The Hartree–Fock weight in isothiazole, from energy moments

Isothiazole, C₃H₃NS, is the planar ring S–N–CH–CH–CH, numbered 1 to 5 in that order. The ring atoms lie on a circle in the yz plane, with z pointing from its centre to S1 and numbers increasing from +z towards +y, and outside bonds are radial. It has S1–N2 = 1.67, N2–C3 = 1.32, C3–C4 = 1.43, C4–C5 = 1.38, C5–S1 = 1.72 and C–H = 1.09 Å. Ĥ is the Coulomb Hamiltonian of 6 π electrons (38 more are frozen) in 5 orbitals: π₁² π₂² π₃² of Hartree–Fock (RHF) in cc-pVDZ, and the 2 virtual π combinations closest to the STO-3G space. Its rounded integrals define a finite-basis problem, not the continuum one. Energies are in mEh, with totals counted from E(RHF) = −567.306 Eh. The Fock levels are π₁ −558, π₂ −375 (36% on C5), π₃ −352 (50% on S1), π₄ 188 (33% on C5) and π₅ 335 (38% on C4). Percentages are uncertified weights of orbitals on atoms and, below, of vectors in excitations i → a of the RHF determinant (only the largest are listed).

ψ is the lowest of 50 ¹A′ states (in Cs), with energy E₀. Bound w = |⟨Φ|ψ⟩|², for the RHF determinant Φ, from its Lanczos coefficients a_k (diagonal) and b_k, which encode its energy moments, and a sharp floor under the second level. Bounds are rounded outwards. Widths are taken from the printed bounds; other table entries, intermediate steps and diagnostics use unrounded values.

As exceptions, (V/D)², the share of the variance and the share of the slack come from the printed numbers.

The second ¹A′ level (65% π₃ → π₄), rounded down, is β = 236. A verified Cholesky factorization of Ĥ − β plus a rank-one term proves that only ψ lies below it (this step needs the whole matrix, and is not timed below). So w is Φ's whole weight below 236. These are the heaviest excitations in ψ, each with the norm V and mean energy D of its part of ĤΦ, and the first-order weight (V/D)² (all uncertified):
excitation | coupling V | energy D | (V/D)² | weight in ψ
π₂² → π₄² | 88 | 618 | 0.020 | 0.021
π₁ π₂ → π₄ π₅ | 89 | 1108 | 0.0065 | 0.014
π₂ π₃ → π₄ π₅ | 72 | 823 | 0.0077 | 0.011
π₁ π₃ → π₅² | 44 | 1211 | 0.0013 | 0.0033
π₃² → π₅² | 53 | 985 | 0.0029 | 0.0032

Their V² make up 66% of the variance, b₁² = 196.79². With a₁ = 0, Cantelli's inequality gives w ≥ 236²/(236² + 196.79²) ≈ 0.589. Next, a₂ = 815.14, so the Ritz values are 407.57 ∓ √(407.57² + 196.79²) = −45.02 and 860.16. As E₀ is below the first, averaging (Ĥ − 860.16)² in Φ gives w ≤ (196.79² + 860.16²)/905.18² ≈ 0.951 (Gauss). For the other side, the pivots of the Lanczos matrix minus β start from d₁ = −236, with d₂ = 815.14 − 236 + 196.79²/236 = 743.2. Closing the chain with a* = β + b₂²/d₂ = 236 + 306.83²/743.2 = 362.7 makes β an eigenvalue, with the levels −59.4, 236 and 1001.2 (Gauss–Radau) and the lowest eigenvector (1, −0.3020, 0.2195). No spectrum with these moments has less weight below β (Chebyshev–Markov–Stieltjes), so w ≥ 1/(1 + 0.3020² + 0.2195²) ≈ 0.877.

Repeating this for 7 steps (0.9 ms to find a_k and b_k), the lowest levels also enclose E₀ (Lehmann, Ritz). The last column uses the uncertified w = 0.93388:
k | a_k | b_k | d_k | a* | E₀ ≥ | E₀ ≤ | w ≥ | w ≤ | width/(1 − w)
1 | 0 | 197 | −236 | 72 | −164.1 | 0 | 0.589 | 1 | 6.2
2 | 815 | 307 | 743 | 363 | −59.5 | −45.0 | 0.877 | 0.951 | 1.1
3 | 1249 | 519 | 886 | 540 | −51.3 | −48.9 | 0.922 | 0.939 | 0.26
4 | 1447 | 616 | 907 | 654 | −50.12 | −49.60 | 0.9312 | 0.9356 | 0.067
5 | 1449 | 538 | 794 | 601 | −49.88 | −49.77 | 0.9333 | 0.9345 | 0.018
6 | 1136 | 517 | 535 | 736 | −49.848 | −49.822 | 0.93373 | 0.93405 | 0.0048
7 | 1356 | 502 | 620 | 642 | −49.8390 | −49.8337 | 0.933839 | 0.933919 | 0.0012

At k = 3, 70% of the slack is in the lower bound, whose spectrum puts 0.028 at 236. The true second level has 0.00037, and the heaviest excited levels have 0.0089 at 583 (31% π₃² → π₄²), 0.011 at 623 (18% π₂ π₃ → π₄²) and 0.0072 at 853 (15% π₁ π₂ → π₄²), uncertified. Lowering β to 93 or 7 would leave w ≥ 0.889 or 0.726. Knowing E₀ = −49.84 would give Eckart's w ≥ 236/285.84 ≈ 0.825, and Gordon's w ≤ 1/(1 + (49.84/196.79)²) ≈ 0.940, and then [0.924, 0.936] at k = 2, [0.9323, 0.9343] at k = 3 and [0.93356, 0.93398] at k = 4.